A strict-correlation bound on the ground state of four electrons hopping on 8 sites of a face-centred cubic lattice

A finite lattice model has four spin-½ electrons, at most two per site. With coordinates in units of 1/√2, the sites are A (3,0,0), B (2,1,0), C (0,0,1), D (2,0,1), E (1,1,1), F (3,1,1), G (2,2,1), H (2,1,2). The Coulomb pair energy 100/r is rounded to w = 100, 71, 58, 50, 45 at squared distances r² = 1, 2, 3, 4, 5. A pair on one site has w = 300. An attraction −w to F (−300 on the site itself) gives the rounded site energies v = A −100, B −100, C −45, D −100, E −71, F −300, G −100, H −100. With n_i counting the particles on site i, the Hamiltonian is Ĥ = T + Σ v_i n_i + W, where W is the total repulsion and T hops with amplitude −t = −15 along the bonds AB, AD, AF, BD, BE, BF, BG, CE, DE, DF, DH, EG, EH, FG, FH, GH. E₀ is its lowest eigenvalue.

Bounds are rounded outwards (lower ones down, upper ones up). Gaps come from the printed numbers.

The pair energies are
    A   B   C   D   E   F   G   H
A 300 100  45 100  58 100  58  58
B     300  58 100 100 100 100  71
C         300  71 100  45  50  58
D             300 100 100  71 100
E                 300  71 100 100
F                     300 100 100
G                         300 100
H                             300

Upper bounds. Without hopping, the best configuration (list of occupied sites) is ACFG, with repulsion 45 + 100 + 58 + 45 + 50 + 100 = 398 and site energy −545, so E₀ ≤ −147. A trial vector from diagonalizing 784 states of least |S_z| gives E₀ ≤ −211.82, with ⟨n⟩ = A 0.71, B 0.14, C 0.93, D 0.12, E 0.15, F 1.15, G 0.47, H 0.34 (rounding makes them total 4.01). Gaps are relative to the 64.82 that hopping gains.

Lower bounds. For any potential u, Ĥ = (T + Σ (v_i + u_i) n_i) + (W − Σ u_i n_i). The first part describes free fermions, and is at least the sum of its lowest filled levels, which are rounded down here. The second is classical, and is at least its minimum over the 266 configurations.
1. Take u = 0. The filled levels sum to −2·306.73 − 2·141.48 = −896.42. The classical minimum is 369, at ACGH. So E₀ ≥ −527.42 (gap 487%).
2. Take u = −v, which leaves bare hopping. The filled levels sum to −2·66.04 − 2·17.98 = −168.04. The classical minimum is 398 − 545 = −147, at ACFG. So E₀ ≥ −315.04 (gap 159%).
3. Take the mean field of the trial occupations, Σ_{j≠i} w_ij ⟨n_j⟩ + 150⟨n_i⟩, rounded and shifted: u = (47, 61, 0, 68, 47, 105, 47, 47). The filled levels sum to −2·204.50 − 2·85.90 = −580.80. The classical minimum is 398 − 199 = 199, at ACFG. So E₀ ≥ −381.80 (gap 262%).
4. Maximize over u, which is Kohn–Sham theory with the strictly correlated functional, and round: u = (57, 85, 0, 96, 83, 236, 62, 68). The filled levels sum to −2·100.42 − 2·52.12 = −305.08. The classical minimum is 419 − 376 = 43, at ACEF (tied with ACFG, AEFH, BCFH and CDFG). So E₀ ≥ −262.08 (gap 78%).

Before u is rounded, mixtures of the free ground states and of the classical minima share one density, A 0.64, B 0.20, C 0.80, D 0.16, E 0.24, F 1.00, G 0.55, H 0.40 (uncertified; rounding makes them total 3.99). The determinant of the filled levels is itself a trial state, with energy at most −99.1, which is worse than not hopping at all. The gap of 50.26 has two sources: the trial vector lies 26.81 above step 4's sum of levels and 23.45 above its classical minimum. Eight of the vector's likeliest configurations are
configuration | repulsion W | Σu | W − Σu above its minimum | probability
ACFG | 45 + 100 + 58 + 45 + 50 + 100 = 398 | 355 | 0 | 0.263
ACFH | 45 + 100 + 58 + 45 + 58 + 100 = 406 | 361 | 2 | 0.188
ACFF | 45 + 100 + 100 + 45 + 45 + 300 = 635 | 529 | 63 | 0.063
CFFG | 45 + 45 + 50 + 300 + 100 + 100 = 640 | 534 | 63 | 0.056
ACEF | 45 + 58 + 100 + 100 + 45 + 71 = 419 | 376 | 0 | 0.051
CDFG | 71 + 45 + 50 + 100 + 71 + 100 = 437 | 394 | 0 | 0.047
BCFH | 58 + 100 + 71 + 45 + 58 + 100 = 432 | 389 | 0 | 0.039
CFFH | 45 + 45 + 58 + 300 + 100 + 100 = 648 | 540 | 65 | 0.037

Changing the hopping, with u optimized anew and each gap relative to that hopping's gain:
t | E₀ ≥, with u = 0 | E₀ ≥, best u | E₀ ≤ | gap
2 | −441.7 | −155.47 | −148.46 | 480%
5 | −459.8 | −175.06 | −156.42 | 198%
15 | −527.5 | −262.08 | −211.82 | 78%
20 | −563.5 | −310.64 | −248.52 | 61%
50 | −801.3 | −620.41 | −521.14 | 27%
200 | −2357.1 | −2249.01 | −2129.17 | 6.0%